NH₃⁹⁺ as two crossed pairs: a lower bound from the local energy, built term by term

An electron moves around these fixed nuclei, with positions (x, y, z) in bohr:
  1: charge 7 at (0.003, 0, 0.003)
  2: charge 1 at (−0.247, 0.25, −0.599)
  3: charge 1 at (−0.247, −0.25, −0.599)
  4: charge 1 at (−0.497, 0, 0.003)
E is the ground-state energy. In atomic units, without the constant repulsion between the nuclei, H = −∇²/2 + V, where V is the sum over the nuclei of −(charge)/(distance from the nucleus). Write Δ for ∇².
A variational calculation with many Gaussians gives E ≈ −29.396 (computed). The task is to prove a lower bound without a basis set.

Terms that are alike share a coefficient, and are written as sums:
  Σ is over all the nuclei
  Σ_A is over nucleus 1
  Σ_B is over nuclei 2 and 3
  Σ_C is over nucleus 4
  Σ_K is over the pair (1, 4), 0.50 apart
  Σ_L is over the pair (2, 3), 0.50 apart
  Σ_M is over the pairs (1, 2) and (1, 3), 0.70 apart
  Σ_N is over the pairs (2, 4) and (3, 4), 0.70 apart
Inside a sum, a is the electron's distance from the first nucleus and b from the second. So |∇a| = 1 and Δa = 2/a, and c = ∇a·∇b is the cosine of the angle between the directions to the two nuclei. Also r² = x² + y² + z².

The local energy of φ = exp(−S) is
  W = Hφ/φ = V + ΔS/2 − |∇S|²/2.
For any state ψ, integration by parts gives ⟨ψ|H − W|ψ⟩ = ∫|∇ψ − ψ∇φ/φ|²/2 ≥ 0, so E ≥ inf W (Barta's inequality). Here S must be finite inside the region. It may have cusps, but no kink across a surface, which would add a delta function to W. W is concave in the coefficients of S, so optimizing them is a convex problem with one constraint for each configuration, and only a few constraints are active. Adding a multiple of f to S changes W at the rate Δf/2 − ∇S·∇f. It can raise the best bound by at most its coefficient times the sum of these rates, weighted by the active constraints' Lagrange multipliers. Limits are for ε → 0⁺. Where W diverges, the constraint is that its leading coefficient is not negative, and the rates are those of that coefficient. The rates use the printed coefficients. Multipliers and optimized values are only computed. The multipliers add up to 1, apart from those where W diverges, and negligible ones are left out. “Proved” means that W ≥ the bound was verified for all configurations by interval arithmetic on boxes, with 1/r as a coordinate far away, and with each pole bounded through its coefficient. Proved bounds are rounded down, and the gaps and their percentages come from the bounds and E as printed.

Start with S = α Σ_A(a) + β Σ_B(a) + γ Σ_C(a), a product of orbitals on all the nuclei. W's poles at the nuclei must not be negative, so α ≥ 7, β ≥ 1 and γ ≥ 1. But far away all the ∇a are parallel, so |∇S|² tends to at least 100, and the best bound is only −50. S needs each cusp only near its own nucleus.

Each new term comes from a scan of simple ones, with additive constants sized from the variational calculation. Every candidate in turn is added, with all the coefficients roughly optimized, and one is picked by how close its bound comes to the computed E, with a penalty for a long formula. The other candidates shown are sampled afterwards, favouring those that gain, but leaving out any that beat it or nearly tie. Pairs of the candidates shown are tried too, though some may be skipped. A pair is kept only if it looks clearly better than those tried that include the term picked and have no tiny coefficient. The search also tries dropping a term that it added earlier. These tries are reported only when they are adopted.

Round 1. About 300 candidates are tried for a term δf, including these:
  f = ln(0.03 Σ_A(exp(−4a)) + Σ_B(exp(−4a)) + Σ_C(exp(−4a))).
  f = ln(Σ(exp(−4a))), for which, with m for the sum, ∇m = Σ((−4 exp(−4a))∇a), Δm = Σ((16 − 8/a) exp(−4a)) and Δf = Δm/m − |∇m|²/m².
  f = ln(5 Σ_A(exp(−4a)) + Σ_B(exp(−4a)) + Σ_C(exp(−4a))).
  f = Σ_L((a − b)²/(a + b)²), Δf = Σ_L(4(a − b)/(a(a + b)²) − 4(a − b)/(b(a + b)²) + 4(1 − c)/(a + b)² − 4(a − b)²/(a(a + b)³) − 4(a − b)²/(b(a + b)³) + 12(1 + c)(a − b)²/(a + b)⁴).
  f = Σ_M(ln(0.1 + (a − b)²)), Δf = Σ_M(4(a − b)/(a(0.1 + (a − b)²)) − 4(a − b)/(b(0.1 + (a − b)²)) + 4(1 − c)/(0.1 + (a − b)²) + 8(a − b)²(c − 1)/(0.1 + (a − b)²)²).
  f = z²/(0.01 + r²), Δf = 2/(0.01 + r²) − 14z²/(0.01 + r²)² + 8r²z²/(0.01 + r²)³.
With all the coefficients optimized again:
  f | best δ | bound
  ln(0.03 Σ_A(exp(−4a)) + Σ_B(exp(−4a)) + Σ_C(exp(−4a))) | −0.37 | −33.93
  ln(Σ(exp(−4a))) | −0.34 | −30.18
  ln(5 Σ_A(exp(−4a)) + Σ_B(exp(−4a)) + Σ_C(exp(−4a))) | −0.44 | −29.68
  Σ_L((a − b)²/(a + b)²) | −0.067 | −43.72
  Σ_M(ln(0.1 + (a − b)²)) | −0.17 | −37.72
  z²/(0.01 + r²) | no gain (meaning under about 1% of what is left to gain)
Keep ln(5 Σ_A(exp(−4a)) + Σ_B(exp(−4a)) + Σ_C(exp(−4a))), so that S = α Σ_A(a) + β Σ_B(a) + γ Σ_C(a) + δ ln(5 Σ_A(exp(−4a)) + Σ_B(exp(−4a)) + Σ_C(exp(−4a))).
With δ = −0.44, γ = 0.05, β = 0.03 and α = 5.36, E ≥ −29.69 is proved, which leaves a gap of 0.29 to the computed E.
At the optimum, the active constraints are:
  (1) (−0.1, 0.18, −0.06), 0.22 from nucleus 1: multiplier 0.63
  (2) (0.074, 0, 0.052), 0.086 from nucleus 1: multiplier 0.35
  (3) (−0.59, 0, −0.02), 0.096 from nucleus 4: multiplier 0.02

Round 2. About 290 candidates are tried for a term ηf, including these:
  f = y²/(0.1 + r²)², Δf = 2/(0.1 + r²)² − 28y²/(0.1 + r²)³ + 24r²y²/(0.1 + r²)⁴.
  f = ln(Σ_A(exp(−8a)) + 2 Σ_B(exp(−8a)) + Σ_C(exp(−8a))).
  f = Σ_K(ln(a + b)), Δf = Σ_K(2/(a(a + b)) + 2/(b(a + b)) − 2(1 + c)/(a + b)²).
  f = y²/(0.01 + r²)², Δf = 2/(0.01 + r²)² − 28y²/(0.01 + r²)³ + 24r²y²/(0.01 + r²)⁴.
With all the coefficients optimized again:
  f | rates at (1), (2), (3) | weighted sum | best η | bound
  y²/(0.1 + r²)² | −97, 85, 5.0 | −31 | −0.00029 | −29.681
  ln(Σ_A(exp(−8a)) + 2 Σ_B(exp(−8a)) + Σ_C(exp(−8a))) | 22, −32, −24 | 2.2 | 0.029 | −29.619
  Σ_K(ln(a + b)) | −1.9, −4.5, −6.9 | −2.9 | −0.031 | −29.595
  y²/(0.01 + r²)² | −31, 3000, 7.8 | 1000 | 0.0000068 | −29.679
Keep Σ_K(ln(a + b)), so that S = α Σ_A(a) + β Σ_B(a) + γ Σ_C(a) + δ ln(5 Σ_A(exp(−4a)) + Σ_B(exp(−4a)) + Σ_C(exp(−4a))) + η Σ_K(ln(a + b)).
With η = −0.031, δ = −0.44, γ = 0.102, β = 0.032 and α = 5.406, E ≥ −29.598 is proved, which leaves a gap of 0.20.
At the optimum, the active constraints are:
  (1) (0.14, 0, −0.18), 0.23 from nucleus 1: multiplier 0.37
  (2) (0.07, 0, 0.06), 0.088 from nucleus 1: multiplier 0.3
  (3) (−0.15, 0, 0.02), 0.15 from nucleus 1: multiplier 0.28
  (4) (−0.6, 0, −0.03), 0.11 from nucleus 4: multiplier 0.03
  (5) (−0.12, 0.16, −0.05), 0.21 from nucleus 1: multiplier 0.02

Round 3. About 290 candidates are tried for a term ζf, including these:
  f = Σ_A(ln(0.2 + a)), Δf = Σ_A(2/(a(0.2 + a)) − 1/(0.2 + a)²).
  f = Σ_A(ln(0.5 + a)), Δf = Σ_A(2/(a(0.5 + a)) − 1/(0.5 + a)²).
  f = Σ_M(ln(a + b)), Δf = Σ_M(2/(a(a + b)) + 2/(b(a + b)) − 2(1 + c)/(a + b)²).
  f = Σ_N(ln(0.1 + ab)), Δf = Σ_N(2a/(b(0.1 + ab)) + 2b/(a(0.1 + ab)) + 2c/(0.1 + ab) − a²/(0.1 + ab)² − b²/(0.1 + ab)² − 2abc/(0.1 + ab)²).
  f = x/(0.01 + r²)², Δf = 24r²x/(0.01 + r²)⁴ − 20x/(0.01 + r²)³.
With all the coefficients optimized again:
  f | rates at (1), (2), (3), (4), (5) | weighted sum | best ζ | bound
  Σ_A(ln(0.2 + a)) | −8.9, 8.4, −4.6, −7.5, −7.9 | −2.4 | −0.0083 | −29.582
  Σ_A(ln(0.5 + a)) | −4.6, 5.6, −1.5, −5.3, −3.8 | −0.68 | −0.034 | −29.582
  Σ_M(ln(a + b)) | −2.5, −6.8, 0.61, −13, −0.30 | −3.2 | −0.025 | −29.533
  Σ_N(ln(0.1 + ab)) | −6.52, −25.2, 36.7, 1.85, 15.0 | 0.66 | no gain
  x/(0.01 + r²)² | 2700, −36000, −4000, −170, −3000 | −11000 | −0.00000085 | −29.589
Keep Σ_M(ln(a + b)), so that S = α Σ_A(a) + β Σ_B(a) + γ Σ_C(a) + δ ln(5 Σ_A(exp(−4a)) + Σ_B(exp(−4a)) + Σ_C(exp(−4a))) + η Σ_K(ln(a + b)) + ζ Σ_M(ln(a + b)).
With ζ = −0.025, η = −0.033, δ = −0.462, γ = 0.105, β = 0.0636 and α = 5.381, E ≥ −29.535 is proved, which leaves a gap of 0.14.
At the optimum, the active constraints are:
  (1) (−0.06, 0.22, −0.02), 0.23 from nucleus 1: multiplier 0.64
  (2) (0.09, 0, 0.09), 0.12 from nucleus 1: multiplier 0.12
  (3) (−0.14, 0, −0.05), 0.15 from nucleus 1: multiplier 0.09
  (4) (−0.73, 0, −0.11), 0.26 from nucleus 4: multiplier 0.08
  (5) (0.17, 0, −0.16), 0.23 from nucleus 1: multiplier 0.07
  (6) (0.003 + ε, 0, 0.003), on nucleus 1: εW → α − 3.8δ + 2η + 2.86ζ − 7 (to three digits), multiplier 2.3

Round 4. About 290 candidates are tried for a term κf, including these:
  f = ln(Σ_A(exp(−4a)) + Σ_B(exp(−4a)) + 30 Σ_C(exp(−4a))).
  f = Σ_M(1/(a² + b²)), Δf = Σ_M(−12/(a² + b²)² + 8a²/(a² + b²)³ + 8b²/(a² + b²)³ + 16abc/(a² + b²)³).
  f = Σ_N(a/(0.2 + b)), Δf = Σ_N(2/(a(0.2 + b)) − 2a/(b(0.2 + b)²) − 2c/(0.2 + b)² + 2a/(0.2 + b)³).
  f = Σ_A(1/(0.03 + a²)), Δf = Σ_A(8a²/(0.03 + a²)³ − 6/(0.03 + a²)²).
  f = ln(Σ(exp(−8a))), for which, with m for the sum, ∇m = Σ((−8 exp(−8a))∇a), Δm = Σ((64 − 16/a) exp(−8a)) and Δf = Δm/m − |∇m|²/m².
  f = Σ_C(1/(0.03 + a²)), Δf = Σ_C(8a²/(0.03 + a²)³ − 6/(0.03 + a²)²).
  f = ln(Σ_A(exp(−8a)) + 2 Σ_B(exp(−8a)) + Σ_C(exp(−8a))).
With all the coefficients optimized again:
  f | rates at (1), (2), (3), (4), (5), (6) | weighted sum | best κ | bound
  ln(Σ_A(exp(−4a)) + Σ_B(exp(−4a)) + 30 Σ_C(exp(−4a))) | 0.236, 13.7, −29.4, 11.9, 17.1, −0.772 | −0.48 | −0.0086 | −29.531
  Σ_M(1/(a² + b²)) | 12, 51, −59, 28, 12, 0 | 12 | no gain
  Σ_N(a/(0.2 + b)) | 2.8, −1.1, −9.9, 22, 12, 0 | 3.4 | 0.0017 | −29.527
  Σ_A(1/(0.03 + a²)) | 400, 59, 270, 34, 400, 0 | 320 | 0.000038 | −29.525
  ln(Σ(exp(−8a))) | 24.2, −5.56, 6.65, 25.7, 24.5, −7.80 | 1.3 | 0.029 | −29.500
  Σ_C(1/(0.03 + a²)) | 28, 52, −150, 350, 37, 0 | 41 | 0.00027 | −29.528
  ln(Σ_A(exp(−8a)) + 2 Σ_B(exp(−8a)) + Σ_C(exp(−8a))) | 25, −5.1, 7.5, 27, 26, −7.7 | 2.3 | 0.029 | −29.470
Keep ln(Σ_A(exp(−8a)) + 2 Σ_B(exp(−8a)) + Σ_C(exp(−8a))), so that S = α Σ_A(a) + β Σ_B(a) + γ Σ_C(a) + δ ln(5 Σ_A(exp(−4a)) + Σ_B(exp(−4a)) + Σ_C(exp(−4a))) + η Σ_K(ln(a + b)) + ζ Σ_M(ln(a + b)) + κ ln(Σ_A(exp(−8a)) + 2 Σ_B(exp(−8a)) + Σ_C(exp(−8a))).
With κ = 0.029, ζ = −0.028, η = −0.03, δ = −0.566, γ = 0.088, β = 0.06 and α = 5.212, E ≥ −29.472 is proved, which leaves a gap of 0.076.

So far, S = 5.212 Σ_A(a) + 0.06 Σ_B(a) + 0.088 Σ_C(a) − 0.566 ln(5 Σ_A(exp(−4a)) + Σ_B(exp(−4a)) + Σ_C(exp(−4a))) − 0.03 Σ_K(ln(a + b)) − 0.028 Σ_M(ln(a + b)) + 0.029 ln(Σ_A(exp(−8a)) + 2 Σ_B(exp(−8a)) + Σ_C(exp(−8a)))
gives E ≥ −29.472. The gap is 0.26% of the binding energy, −E.

The search went further. Those steps are left out, as each gained little or was not proved, but they did lead to a better bound. The best one proved is E ≥ −29.465, which leaves a gap of 0.069, and comes from
  S = 5.229 Σ_A(a) + 0.0634 Σ_B(a) + 0.092 Σ_C(a) − 0.534 ln(5 Σ_A(exp(−4a)) + Σ_B(exp(−4a)) + Σ_C(exp(−4a))) − 0.03 Σ_K(ln(a + b)) − 0.03 Σ_M(ln(a + b)) + 0.025 ln(Σ_A(exp(−8a)) + 2 Σ_B(exp(−8a)) + Σ_C(exp(−8a))) − 0.01 ln(30 Σ_A(exp(−8a)) + Σ_B(exp(−8a)) + Σ_C(exp(−8a))).